Counting the levels of a sum of two powers

In the continuum in three dimensions, H = −∇² + V(r) (ħ = 1, mass ½), with V(r) = √r − 15/r. For E = 1, −0.5 and −4, limit the number N(ℓ) of levels below E with angular momentum ℓ, and the total Σ(2ℓ + 1)N(ℓ).

Limits and their constants are rounded outwards to the digits shown (lower ones down, upper ones up), before being turned into whole counts. The tables' limits and the percentages come from the printed numbers.

In t = ln r, N(ℓ) counts the levels of −d²/dt² − q below −λ², where λ = ℓ + ½ and q = r²(E − V). At E = 1, q = 15r + r² − r^(5/2), which peaks at r ≈ 4.5 and vanishes at 8.11. As q ≤ 44.8 ≤ 7.5², only ℓ ≤ 6 can count (Hardy). Each nodal interval needs its own share of ∫q₊^p dt, where q₊ = max(q, 0) (Bargmann for p = 1, otherwise Glaser–Martin–Grosse–Thirring):
∫q₊ dt ≈ 79.614, times 1/2, gives N ≤ 39.81/λ
∫q₊² dt ≈ 2335.9, times 3/16, gives N ≤ 438.0/λ³
∫q₊⁴ dt ≈ 3182800, times 945/8192, gives N ≤ 367200/λ⁷
∫√q₊ dt ≈ 19.179, times 2/π, gives N ≤ 12.21, as V is monotonic (Calogero–Cohn)
Solvable wells in t, with y ∝ r^b, give both limits. Morse's c + A(2y − y²) has ⌈(√A − √(λ² − c))/|b| − ½⌉ levels. A negative count means none. Interval arithmetic proves:
(a) Aimed at ℓ = 0, y = (r/4.5)^(5/4) allows q ≥ 43(2y − y²), so N ≥ ⌈4.745 − 4λ/5⌉.
(b) Aimed at ℓ = 4, y = (r/4.5)^(5/4) allows q ≤ 7.84 + 37(2y − y²), so N ≤ ⌈4.367 − 4√(λ² − 7.84)/5⌉ for λ² > 7.84.
(c) Aimed at ℓ = 0, y = r/4.5 allows q ≤ 45(2y − y²), so N ≤ ⌈6.209 − λ⌉.
The table has the three integral limits that depend on λ, which are to be rounded down, and the lettered ones, which are to be rounded up. Then come the range that all the limits prove, Calogero and Cohn's included, and the true N from a validated node count.
ℓ | p=1 | p=2 | p=4 | (a) | (b) | (c) | proved | N
0 | 79.7 | 3510 | 47100000 | 4.34 | none | 5.71 | 5–6 | 6
1 | 26.6 | 130 | 21500 | 3.54 | none | 4.71 | 4–5 | 5
2 | 15.93 | 28.1 | 602 | 2.74 | none | 3.71 | 3–4 | 4
3 | 11.4 | 10.3 | 57.1 | 1.94 | 2.69 | 2.71 | 2–3 | 3
4 | 8.85 | 4.81 | 9.83 | 1.14 | 1.55 | 1.71 | 2 | 2
5 | 7.24 | 2.64 | 2.42 | 0.34 | 0.58 | 0.71 | 1 | 1
6 | 6.13 | 1.60 | 0.75 | −0.46 | −0.32 | −0.29 | 0 | 0
The total, 91, is bracketed by 5 + 12 + 15 + 14 + 18 + 11 = 75 and 6 + 15 + 20 + 21 + 18 + 11 = 91. For ℓ ≤ 6, Bargmann alone allows 536, and all the integrals 236. Numerically, as λ rises from ½, N drops at λ ≈ 0.61, 1.65, 2.72, 3.83, 4.96 and 6.11. These have Σλ ≈ 19.88 and Σλ³ ≈ 431.1, which are 50% and 98% of their Lieb–Thirring limits, 39.81 and 438.0.

At E = −0.5, q = 15r − 0.5r² − r^(5/2), which peaks at r ≈ 2.9 and vanishes at 5.34. As q ≤ 24.98 ≤ 5.5², only ℓ ≤ 4 can count. The integrals are about 46.613, 767.34, 326050 and 14.886, so N ≤ 23.31/λ, 143.9/λ³, 37620/λ⁷ and 9.48.
(a) Aimed at ℓ = 0, y = (r/2.9)^(5/4) allows q ≥ −0.05 + 25(2y − y²), so N ≥ ⌈3.500 − 4√(λ² + 0.05)/5⌉.
(b) Aimed at ℓ = 0, y = r/2.9 allows q ≤ 25(2y − y²), so N ≤ ⌈4.500 − λ⌉.
ℓ | p=1 | p=2 | p=4 | (a) | (b) | proved | N
0 | 46.7 | 1160 | 4820000 | 3.06 | 4.00 | 4 | 4
1 | 15.6 | 42.7 | 2210 | 2.28 | 3.00 | 3 | 3
2 | 9.33 | 9.21 | 61.7 | 1.49 | 2.00 | 2 | 2
3 | 6.66 | 3.36 | 5.85 | 0.69 | 1.00 | 1 | 1
4 | 5.18 | 1.58 | 1.01 | −0.11 | 0.00 | 0 | 0
The total is exactly 4 + 9 + 10 + 7 = 30.

At E = −4, q = 15r − 4r² − r^(5/2), which peaks at r ≈ 1.4 and vanishes at 2.66. As q ≤ 10.85 ≤ 3.5², only ℓ ≤ 2 can count. The integrals are about 21.133, 152.10, 12233 and 10.142, so N ≤ 10.57/λ, 28.52/λ³, 1412/λ⁷ and 6.46.
(a) Aimed at ℓ = 0, y = (r/1.4)^(5/4) allows q ≥ −0.18 + 11(2y − y²), so N ≥ ⌈2.153 − 4√(λ² + 0.18)/5⌉.
(b) Aimed at ℓ = 0, y = r/1.4 allows q ≤ 11(2y − y²), so N ≤ ⌈2.817 − λ⌉.
ℓ | p=1 | p=2 | p=4 | (a) | (b) | proved | N
0 | 21.2 | 229 | 181000 | 1.62 | 2.32 | 2–3 | 3
1 | 7.05 | 8.46 | 82.7 | 0.90 | 1.32 | 1–2 | 2
2 | 4.23 | 1.83 | 2.32 | 0.12 | 0.32 | 1 | 1
The total, 14, is bracketed by 2 + 3 + 5 = 10 and 3 + 6 + 5 = 14.